Exactly solvable pieces for the spin-3/2 Heisenberg model on the J₁–J₂–J₃ triangular lattice, J = (1, 1/4, 2/3)

Spins 3/2 sit on the infinite J₁–J₂–J₃ triangular lattice. Its 2D cell has one site (A), and A(1,0) is A shifted by (1,0) cells. Each cell's nine bonds form three symmetry classes:
class 1, J₁ = 1: A–A(1,0), A–A(0,1), A–A(1,−1) (first neighbours, making a connected net)
class 2, J₂ = 1/4: A–A(1,1), A–A(2,−1), A–A(1,−2) (second neighbours, making separate nets)
class 3, J₃ = 2/3: A–A(2,0), A–A(0,2), A–A(2,−2) (third neighbours, making separate nets)
H = Σ J Sᵢ·Sⱼ counts each bond once, with ħ = 1. Bound the ground-state energy per site, e.

Decimal bounds are rounded outwards (lower ones down, upper ones up). Gaps and percentages come from the printed numbers.

Let cₖ be the mean of ⟨S·S⟩ over class k. The classes have 3, 3 and 3 bonds per site, so e = 3c₁ + (3/4)c₂ + 2c₃. An operator inequality on a small piece, averaged over its symmetry copies, constrains c₁, c₂ and c₃ in any state. Minimizing e under such constraints gives a lower bound. A piece's sites are numbered as listed, and a sum of spins shares its letter with its quantum number.

Single bonds allow −15/4 ≤ c₁, c₂, c₃ ≤ 9/4, so e ≥ −345/16, with the optimum c = (−15/4, −15/4, −15/4).

Stars.
(a) On the six-arm star {A, A(1,0), A(−1,0), A(0,1), A(0,−1), A(1,−1), A(−1,1)}, K = S₂+…+S₇ and T = S₁+K give S₁·K = (1/2)T(T+1) − (1/2)K(K+1) − 15/8, with minimum −15 at (K, T) = (9, 15/2) (next −27/2 at (8, 13/2), then −12 at (7, 11/2)). Its six bonds of class 1 give 6c₁ ≥ −15, which the last optimum's −45/2 violates.
(b) On the twelve-arm star {A, A(1,0), A(−1,0), A(0,1), A(0,−1), A(2,0), A(−2,0), A(1,−1), A(−1,1), A(0,2), A(0,−2), A(2,−2), A(−2,2)}, K = S₂+…+S₁₃ and T = S₁+K give S₁·K = (1/2)T(T+1) − (1/2)K(K+1) − 15/8, with minimum −57/2 at (K, T) = (18, 33/2) (next −27 at (17, 31/2), then −51/2 at (16, 29/2)). Its six class-1 and six class-3 bonds give 6c₁ + 6c₃ ≥ −57/2, which the last optimum's −45 violates.
(c) The twelve-arm star {A, A(1,0), A(−1,0), A(0,1), A(0,−1), A(1,1), A(1,−1), A(−1,1), A(−1,−1), A(2,−1), A(−2,1), A(1,−2), A(−1,2)} has the levels of (b). Its six class-1 and six class-2 bonds give 6c₁ + 6c₂ ≥ −57/2, which the last optimum's −45 violates.
By (a), (b) and (c), e = (1/24)(6c₁) + (1/3)(6c₁ + 6c₃) + (1/8)(6c₁ + 6c₂) ≥ −5/8 − 19/2 − 57/16 = −219/16, now at c = (−5/2, −9/4, −9/4).

Simplices.
(d) On the triangle {A, A(2,0), A(0,2)}, T = S₁+S₂+S₃ gives S₁·S₂ + S₁·S₃ + S₂·S₃ = (1/2)T(T+1) − 45/8, with minimum −21/4 at T = 1/2 (next −15/4 at 3/2, then −5/4 at 5/2). Its three bonds of class 3 give 3c₃ ≥ −21/4, which the last optimum's −27/4 violates.
(e) On the 6-site simplex {A, A(1,0), A(−1,0), A(0,−1), A(1,−1), A(1,−2)}, T = S₁+…+S₆ gives (the sum of all pairs' products among S₁, S₂, S₃, S₄, S₅, S₆) = (1/2)T(T+1) − 45/4, with minimum −45/4 at T = 0 (next −41/4 at 1, then −33/4 at 2). Its nine class-1, three class-2 and three class-3 bonds give 9c₁ + 3c₂ + 3c₃ ≥ −45/4, which the last optimum's −36 violates.
By c₂ ≤ 9/4, (d) and (e), e = (1/4)(−c₂) + (1/3)(3c₃) + (1/3)(9c₁ + 3c₂ + 3c₃) ≥ −9/16 − 7/4 − 15/4 = −97/16, now at c = (−17/12, 9/4, −7/4).

Complete multipartite pieces gain nothing, as c = (−17/12, 9/4, −7/4) still satisfies all 110 inequalities kept for these pieces, which aren't listed here.

Pieces with weighted inner bonds.
(f) On the three-triangle windmill {A, A(2,0), A(0,2), A(−2,0), A(−2,2), A(0,−2), A(2,−2)}, K = S₂+S₃, L = S₄+S₅, M = S₆+S₇, N = K+L+M and T = S₁+N give 4S₁·N + 3S₆·S₇ + 3S₄·S₅ + 3S₂·S₃ = 2T(T+1) − 2N(N+1) + (3/2)M(M+1) + (3/2)L(L+1) + (3/2)K(K+1) − 165/4, with minimum −195/4 at (K, L, M, N, T) = (1, 1, 1, 3, 3/2), (1, 1, 2, 4, 5/2), (1, 2, 2, 5, 7/2) and (2, 2, 2, 6, 9/2) (next −183/4), up to swapping like groups of sites. Its nine bonds of class 3, counted with their weights, give 33c₃ ≥ −195/4, which the last optimum's −231/4 violates.
(g) On the 7-site simplex {A, A(1,0), A(−1,0), A(0,1), A(0,−1), A(1,−1), A(−1,1)}, K = S₂+…+S₇ and T = S₁+K give 8S₁·K + 3(the sum of all pairs' products among S₂, S₃, S₄, S₅, S₆, S₇) = 4T(T+1) − (5/2)K(K+1) − 195/4, with minimum −255/4 at (K, T) = (3, 3/2) and (4, 5/2) (next −243/4 at (2, 1/2) and (5, 7/2), then −219/4 at (6, 9/2)). Its twelve class-1, six class-2 and three class-3 bonds, counted with their weights, give 66c₁ + 18c₂ + 9c₃ ≥ −255/4, which the last optimum's −275/4 violates.
(h) On the 7-site simplex {A, A(1,0), A(−1,0), A(0,1), A(0,−1), A(1,−1), A(−1,1)}, K = S₂+…+S₇ and T = S₁+K give 10S₁·K + 3(the sum of all pairs' products among S₂, S₃, S₄, S₅, S₆, S₇) = 5T(T+1) − (7/2)K(K+1) − 105/2, with minimum −315/4 at (K, T) = (4, 5/2) and (5, 7/2) (next −303/4 at (3, 3/2) and (6, 9/2), then −279/4 at (2, 1/2) and (7, 11/2)). Its twelve class-1, six class-2 and three class-3 bonds, counted with their weights, give 78c₁ + 18c₂ + 9c₃ ≥ −315/4, which the last optimum's −343/4 violates.
By (f), (g) and (h), e = (13/264)(33c₃) + (1/48)(66c₁ + 18c₂ + 9c₃) + (1/48)(78c₁ + 18c₂ + 9c₃) ≥ −845/352 − 85/64 − 105/64 = −945/176, now at c = (−5/4, 235/132, −65/44).

Trial states give upper bounds.
Point the spins in a plane, and turn them by 120° and 240° per cell along the two axes. Then c₁ = (9/4)cos 120°, c₂ = (9/4)cos 0° and c₃ = (9/4)cos 120°, so e ≤ −63/16 = −3.9375.

Each row keeps the pieces above it, except in the last column. Gaps run from the exact fractions above to the −63/16 of the coplanar state, relative to its magnitude.
pieces added | inequalities kept for these pieces (the strongest for each left side) | e ≥ | gap | e ≥ from these and single bonds
single bonds | 6 | −21.5625 | 448% | −21.5625
stars | 7 | −13.6875 | 248% | −13.6875
simplices | 19 | −6.0625 | 54% | −6.0625
complete multipartite pieces | 110 | −6.0625 | 54% | −7.0186
pieces with weighted inner bonds | 16199 | −5.3694 | 36% | −5.3694
The last column also rests on:
  2c₁ + 2c₂ + 5c₃ ≥ −45/4, from equal weights on the triangular bipyramid {A, A(1,0), A(−1,0), A(1,−2), A(−1,2)}
  5c₁ + c₂ + 3c₃ ≥ −45/4, from equal weights on the triangular bipyramid {A, A(0,1), A(2,0), A(1,0), A(0,2)}
  11c₁ + 5c₂ + 4c₃ ≥ −15, from equal weights on the complete multipartite graph of 1 + 1 + 1 + 1 + 1 + 2 sites {A, A(1,0), A(−1,0), A(0,−1), A(1,−1), A(0,1), A(1,−2)}
  for complete multipartite pieces, e = (19/296)(2c₁ + 2c₂ + 5c₃) + (159/296)(5c₁ + c₂ + 3c₃) + (5/296)(11c₁ + 5c₂ + 4c₃) ≥ −855/1184 − 7155/1184 − 75/296 = −4155/592
Of the inequalities kept in all rows together, 16324 aren't printed above, as no bound in the table needs them.

So −5.3694 ≤ e ≤ −3.9375. The coplanar state, with c = (−9/8, 9/4, −9/8), leaves slack 93/8 in (f), 159/8 in (g) and 171/8 in (h). Multiplied by 13/264, 1/48 and 1/48, that is 40%, 29% and 31% of the gap of 63/44. With e ≤ −63/16, single bonds and the lettered inequalities force −1.457 ≤ c₁ ≤ 0.610; −1.478 ≤ c₃ ≤ −0.596.